Temple and Schur bounds for Fe₃ as a sulfide-bridged triangle

All 3 sites are Fe³⁺ (s = 5/2). H = Σ J Sᵢ·Sⱼ over 3 bonds (model values, cm⁻¹):
J = 300 on 1–3
J = 280 on 1–2
J = 250 on 2–3
Bound E(S), the lowest energy of total spin S, and find the ground state's spin.

Bounds are rounded outwards (lower ones down, upper ones up), and the squared elements w and the terms of Schur's sum are rounded up. Errors and differences come from the printed numbers.

With S(…) summing spins, H is H₀ = 250 S₂·S₃ + 280 S₁·S(2,3) plus V = 20 S₁·S₃. If S(2,3) has spin a, H₀ has Kambe's levels ε = −15 a(a+1) + 140 S(S+1) − 3412.5. Also 20 S₁·S₃ ≥ −20×(5/2)×(5/2 + 1) = −175.

By Weyl, a sector's nth level is at least its nth ε − 175; ρ is this bound for n = 2. Its first Kambe state has ⟨H⟩ = η ≥ E, where each bond of V adds J × projection factors × the dot product of the groups it joins. V's squared elements w to other states follow from 6j symbols, and only nonzero ones are listed. Temple gives E ≥ η − Σw/(ρ − η) if η < ρ. The Schur complement gives E ≥ L if L < ρ and Σ w/(ε − 175 − L) ≤ η − L.

S = 3/2, 4 multiplets: a = 4 at ε = −3187.5, 3 at −3067.5, 2 at −2977.5, 1 at −2917.5.
  η = −3187.5 + 20×(1/2)×(−25/2) = −3312.5, and ρ = −3242.5.
  To a = 3 at −3067.5: w = 20²×75/28 < 1072
  Temple: E ≥ −3312.5 − 1072/70 ≥ −3327.82.
  Schur: L = −3325.43 works, as 1072/82.93 ≤ 12.927 ≤ 12.93.

S = 1/2, 2 multiplets: a = 3 at ε = −3487.5, 2 at −3397.5.
  η = −3487.5 + 20×(1/2)×(−10) = −3587.5, and ρ = −3572.5.
  To a = 2 at −3397.5: w = 20²×27/16 = 675
  Temple: E ≥ −3587.5 − 675/15 ≥ −3632.50.
  Schur: L = −3607.05 works, as 675/34.55 ≤ 19.537 ≤ 19.55.

Diagonalization certifies −3319.2858 ≤ E(3/2) ≤ −3319.2857. Errors from that upper end, relative to η − E ≈ −3312.5 + 3319.2857 = 6.7857, with Schur and Ritz keeping the lowest Kambe states exactly:
  Weyl: ≥ −3362.5 (637%)
  Temple: ≥ −3327.82 (126%)
  1 state: ≥ −3325.43 (91%), ≤ −3312.5 (100%)
  2 states: ≥ −3319.54 (3.7%), ≤ −3318.93 (5.2%)
  3 states: ≥ −3319.2934 (0.11%), ≤ −3319.274 (0.17%)
Second-order perturbation theory, −3312.5 − 1072/120 ≈ −3321.43, is too low by 32% of η − E.

For other spins Weyl gives E(5/2) ≥ −2812.5 from a = 5, E(7/2) ≥ −1832.5 from a = 5, E(9/2) ≥ −572.5 from a = 5, and no less for the rest. So S = 1/2 is lowest, by between −3319.2858 + 3587.5 = 268.2142 and −3319.2857 + 3607.05 = 287.7643 cm⁻¹.